Free energy of a spin-1 Heisenberg cluster on an open chain of 5

Quantum spins a, b, c, d, e of size 1 have H = ΣJ S·S′ = a·b + b·c + c·d + d·e. With ħ and Boltzmann's constant 1, bound F = −T ln Z at T = 1.

Bounds are rounded outwards (lower ones down, upper ones up), and the gaps between them come from the printed numbers.

There are 3⁵ = 243 states. With X = S(S + 1) = 2, the means mₙ of Hⁿ over them are m₁ = 0, m₂ = ΣJ²XX′/3 = (4×2²)/3 = 16/3 and, with no triangles, m₃ = −ΣJ³XX′/6 = −(4×2²)/6 = −8/3. Exact integer traces give the next ones as 208/3, −320/3, 11576/9, −97832/27.

Adding angular momenta, b·(a + c) ≥ −3 and d·(c + e) ≥ −3, so H ≥ −6. Parallel spins give the ceiling 4.

Z/243 is the mean over the spectrum of φ(x) = exp(−x), whose derivatives alternate in sign. A Gauss, Radau or Lobatto rule replaces the spectrum by a few weighted nodes with the same first K moments. It fixes none, one or both of those two ends as nodes, and the others are the roots of an orthogonal polynomial. By Hermite's remainder it overestimates Z if it has a node at −6, and otherwise underestimates it.
K = 2: Radau gives (4/31) φ(−6) + (27/31) φ(8/9) ≈ 52.06 + 0.36, so F ≥ −9.453.
   Radau gives (3/4) φ(−4/3) + (1/4) φ(4) ≈ 2.845 + 0.005, so F ≤ −6.540.
K = 3: Lobatto gives (38/585) φ(−6) + 0.7565 φ(−3/7) + (83/465) φ(4) ≈ 26.21 + 1.16 + 0.003, so F ≥ −8.803.
   Gauss, from the roots of 6x² + 3x − 32, gives 0.4462 φ((−3 − √777)/12) + 0.5538 φ((−3 + √777)/12) ≈ 5.847 + 0.070, so F ≤ −7.270.
K = 4: Radau, from the roots of 83x² − 92x − 324, gives (89/2412) φ(−6) + 0.5577 φ((46 − 28√37)/83) + 0.4054 φ((46 + 28√37)/83) ≈ 14.89 + 2.49 + 0.03, so F ≥ −8.351.
   Radau, from the roots of 19x² + 54x − 42, gives 0.256053 φ(−3.47773) + 0.6198 φ(0.6356) + (89/717) φ(4) ≈ 8.293 + 0.328 + 0.002, so F ≤ −7.647.
K = 5: Lobatto, from the roots of 53x² + 60x − 156, gives (41/1740) φ(−6) + 0.3730 φ(−2.373) + 0.5027 φ(1.241) + (352/3495) φ(4) ≈ 9.51 + 4.00 + 0.15 + 0.002, so F ≥ −8.108.
   Gauss, from the roots of 89x³ + 130x² − 1092x − 456, gives 0.15243 φ(−4.1307) + 0.5681 φ(−0.4036) + 0.27945 φ(3.074) ≈ 9.48 + 0.85 + 0.01, so F ≤ −7.829.
K = 6: Radau, from the roots of x³ − 0.70115x² − 9.8734x + 3.3153, gives 0.017297 φ(−6) + 0.25825 φ(−2.9823) + 0.5146 φ(0.3317) + 0.20982 φ(3.352) ≈ 6.978 + 5.096 + 0.369 + 0.007, so F ≥ −8.015.
   Radau, from the roots of x³ + 4.293x² − 4.220x − 11.38, gives 0.08859 φ(−4.675) + 0.4396 φ(−1.381) + 0.3871 φ(1.763) + 0.08470 φ(4) ≈ 9.50 + 1.75 + 0.07 + 0.002, so F ≤ −7.919.

Twenty traces took 0.02 s. Gaps are relative to −T ln 243 − F, which is 2.47 at the last row's midpoint, and some odd K are skipped.
K | F ≥ | F ≤ | gap
6 | −8.015 | −7.919 | 3.9%
7 | −7.981 | −7.951 | 1.2%
8 | −7.9706 | −7.9627 | 0.32%
9 | −7.9676 | −7.9656 | 0.081%
10 | −7.96692 | −7.96649 | 0.017%
12 | −7.966696 | −7.966679 | 0.00069%
14 | −7.96668547 | −7.96668504 | 1.7×10⁻⁵%
For the lower bound at K = 6, the bond-by-bond floor −8 gives −8.175, and the floor −5.84 from a certified diagonalization gives −8.005.

Lieb's coherent-state bounds put Z/243 between those of classical spins of lengths S and S + 1. On this tree they are products of sinh(u)/u over bonds, where u is |J|/T times the two lengths. The shorter spins have u = 1 (×4) and the longer ones 4 (×4), so −13.18 ≤ F ≤ −6.13.

The susceptibility has χT = tr M²e^(−H/T)/Z, with M = ΣSᶻ. The same rules bound that trace, on the spectrum weighted by M², and it is divided by the opposite bound on Z. The mean of M² over all states is ΣX/3 = 10/3, that of M²H is (2/9)ΣJXX′ = 32/9, and higher powers of H give 176/9, 1088/27, 6400/27, 124624/243. With K = 12:
T | F ≥ | F ≤ | χT ≥ | χT ≤
4 | −22.656 | −22.655 | 2.517 | 2.518
2 | −12.341 | −12.340 | 1.888 | 1.889
1 | −7.967 | −7.966 | 1.163 | 1.164
1/2 | −6.524 | −6.520 | 0.72 | 0.74
1/4 | −6.16 | −6.10 | 0.49 | 0.84